Moment hierarchy for the spin-1/2 Heisenberg model on the J₁–J₂ square lattice, J = (1, 0.4)

Spins 1/2 sit on the infinite J₁–J₂ square lattice. Its 2D cell has one site (A), and A(1,0) is A shifted by (1,0) cells. Each cell's four bonds form two symmetry classes:
class 1, J₁ = 1: A–A(1,0), A–A(0,1) (first neighbours, making a connected net)
class 2, J₂ = 0.4: A–A(1,1), A–A(1,−1) (second neighbours, making separate nets)
H = Σ J Sᵢ·Sⱼ counts each bond once, with ħ = 1. Bound the ground-state energy per site, e.

Bounds and proved ranges are rounded outwards (lower ends down, upper ends up), and a tiny safety margin can shift even round values. Gaps and percentages come from the printed numbers.

Let c₁, c₂ be the means of ⟨S·S⟩ over each class. Then e = 2c₁ + 0.8 c₂. Squares give a first bound. Their four-spin terms cancel by S×S = iS, and an unbonded pair is given its extreme S·S.
Let S be A's spin, and L₁ the sum over A(1,0), A(−1,0), A(0,1), A(0,−1) and L₂ the sum over A(1,1), A(−1,−1), A(1,−1), A(−1,1). For U = −2.51 S − 0.5 L₁ − 0.07 L₂ + iS×(L₁ + 0.15 L₂) and V = 1.26 + S·(L₁ + 0.15 L₂),
  0 ≤ U†·U + V² = 6.312675 + 8.05 S·L₁ + 1.4389 S·L₂ + L₁² + 0.295 L₁·L₂ + 0.021775 L₂².
On average S·L₁ = 4c₁, S·L₂ = 4c₂, L₁² ≤ 4 + 8c₂, L₁·L₂ ≤ 2 + 8c₁ and L₂² ≤ 6, so 34.56 c₁ + 13.7556 c₂ ≥ −11.033325.
Multiplying by 0.05787 gives e ≥ −0.6385 + R, with the remainder R = 0.00002 c₁ + 0.00397 c₂ (rounded away from zero). Since c₁ ≥ −3/4 and c₂ ≥ −3/4, R ≥ −0.003. So e ≥ −0.6415.

Any state bounds e from above. These repeat a unit along the given cell vectors, perhaps with commuting or disjoint gates on top, so that interval arithmetic can evaluate them on the infinite lattice.
optimized unit | repeated by | e ≤
two unentangled spins | (1,1) (1,−1) | −0.3 + 10⁻⁶
two spins with 8 commuting gates exp(−iθSᶻSᶻ), one a bond, in local axes | (1,1) (1,−1) | −0.4726
one 16-site cluster | (4,0) (0,4) | −0.4883
one 16-site cluster joined by three 4-site gates | (4,0) (0,4) | −0.5131

The matrix ⟨P†Q⟩ over any list of operators is positive semidefinite in every state. A ground state averaged over symmetries keeps its energy, so entries can be equated under translations and 8 point operations, and many vanish or coincide by spin symmetries and time reversal. Optimizing over the remaining entries, or moments, is a semidefinite program, whose dual certificate is verified in interval arithmetic. The list is centred on A, with 1 included, and reach is the sum of an operator's sites' distances from the centre, in bonds. For example, with A, A(1,0), A(1,1) as sites 0 to 2, the matrix's real part, summed over components, includes
P \ Q | S₀ | S₁ | S₂ | iS₀×S₁ | iS₀×S₂
S₀ | 3/4 | c₁ | c₂ | −c₁ | −c₂
S₁ | c₁ | 3/4 | c₁ | c₁ | 0
S₂ | c₂ | c₁ | 3/4 | 0 | c₂
iS₀×S₁ | −c₁ | c₁ | 0 | 3/8 − (1/2)c₁ | (1/2)c₁
iS₀×S₂ | −c₂ | 0 | c₂ | (1/2)c₁ | 3/8 − (1/2)c₂

rung | operators added (how many) | moments | e ≥ | relative gap to −0.5131 | uncertified c₁, c₂ | seconds
1 | Sᵢ to reach 1 (9) | 5 | −0.9001 | 75% | −0.75, 0.75 | <0.1
2 | Sᵢ to reach 4 (81) | 44 | −0.9001 | 75% | −0.75, 0.75 | <0.1
3 | Sᵢ·Sⱼ on bonds to reach 6 (156) | 222 | −0.6371 | 24% | −0.35, 0.07 | 0.4
4 | Sᵢ×Sⱼ on bonds to reach 4 (72) | 362 | −0.5605 | 9.2% | −0.33, 0.13 | 0.6
5 | rank-2 SᵢSⱼ on bonds to reach 4 (72) | 362 | −0.5605 | 9.2% | −0.33, 0.13 | 0.7
6 | products of spins two steps apart to reach 2 (96) | 780 | −0.5579 | 8.7% | −0.33, 0.13 | 2
7 | three-spin products to reach 2 (112) | 1135 | −0.5451 | 6.2% | −0.33, 0.14 | 2
8 | Sᵢ·Sⱼ on bonds to reach 9 (376); Sᵢ×Sⱼ on bonds to reach 6 (156); rank-2 SᵢSⱼ on bonds to reach 10 (420); three-spin products to reach 3 (320) | 4358 | −0.5394 | 5.1% | −0.33, 0.14 | 58
Rank 2 is the symmetric traceless part of the tensor product, and pairs two steps apart get all three products. Three-spin products live on connected triples, as Sᵢ(Sⱼ·Sₖ) and Sᵢ·(Sⱼ×Sₖ). The levels of a bond require −c₂ ≥ −0.25, but rungs 1 and 2 have −0.75 and −0.75. Rung 3 has −0.07.

Starting from rung 7's −0.5451, each group of operators is either dropped or extended by one shell, and the extensions' gains were used to choose rung 8:
operators | e ≥ if dropped | next reach (how many) | moments | e ≥ if extended
Sᵢ | −0.5472 | 5 (121) | 1468 | −0.5450
Sᵢ·Sⱼ on bonds | −0.5488 | 7 (236) | 1334 | −0.5439
Sᵢ×Sⱼ on bonds | −0.5473 | 5 (128) | 1422 | −0.5440
rank-2 SᵢSⱼ on bonds | −0.5451 | 5 (128) | 1422 | −0.5451
products of spins two steps apart | −0.5463 | 3 (216) | 1404 | −0.5445
three-spin products | −0.5579 | 3 (320) | 1989 | −0.5411
Dropping three-spin products costs most, 0.0128 or 40% of that rung's gap. Of the extensions that were run, that of three-spin products gains most, 0.004 or 13% of that rung's gap. Adding Sᵢ·Sⱼ on bonds gained 0.263 at first, but only 0.0037 of that is lost by dropping them now.

Rung 8 raises the −0.6415 worked out above to −0.5394, with a separate certificate that isn't printed. So −0.5394 ≤ e ≤ −0.5131, which is 0.2131 to 0.2394 below the unentangled state's −0.3. Diagonalizing 18 sites with periods (3,3) (3,−3) gives an uncertified −0.5354. Minimizing and maximizing a mean under rung 7 and e ≤ −0.5131 bounds it too.
symmetry-averaged mean | rung 8, uncertified | best trial state | proved range
c₁ | −0.327 | −0.322 | −0.345 to −0.250
c₂ | 0.143 | 0.164 | −0.015 to 0.217
S·S on A–A(2,0) (2 steps) | 0.128 | not run | −0.012 to 0.207
S·S on A–A(2,1) (2 steps) | −0.082 | not run | −0.197 to 0.077
S·S on A–A(3,0) (3 steps) | −0.136 | not run | −0.283 to 0.170
S·S on A–A(3,1) (3 steps) | 0.092 | not run | −0.160 to 0.222
S·S on A–A(4,0) (4 steps) | 0.140 | not run | not run

At other values of J₂, rung 7 and a state with commuting gates, its repeating unit and angles chosen afresh for each row, give these bounds, beside the rung's uncertified means:
J₂ | e ≥ | e ≤ | relative gap | c₁ | c₂ | S·S on A–A(2,0)
−0.2 | −0.7726 | −0.7268 | 6.3% | −0.34 | 0.21 | 0.20
0 | −0.6892 | −0.6394 | 7.8% | −0.34 | 0.20 | 0.18
0.2 | −0.6116 | −0.5544 | 10% | −0.34 | 0.18 | 0.17
0.6 | −0.5197 | −0.4367 | 19% | −0.23 | −0.05 | 0.10
0.8 | −0.6085 | −0.5345 | 14% | −0.06 | −0.30 | 0.18
1.2 | −0.8694 | −0.7794 | 12% | −0.03 | −0.34 | 0.20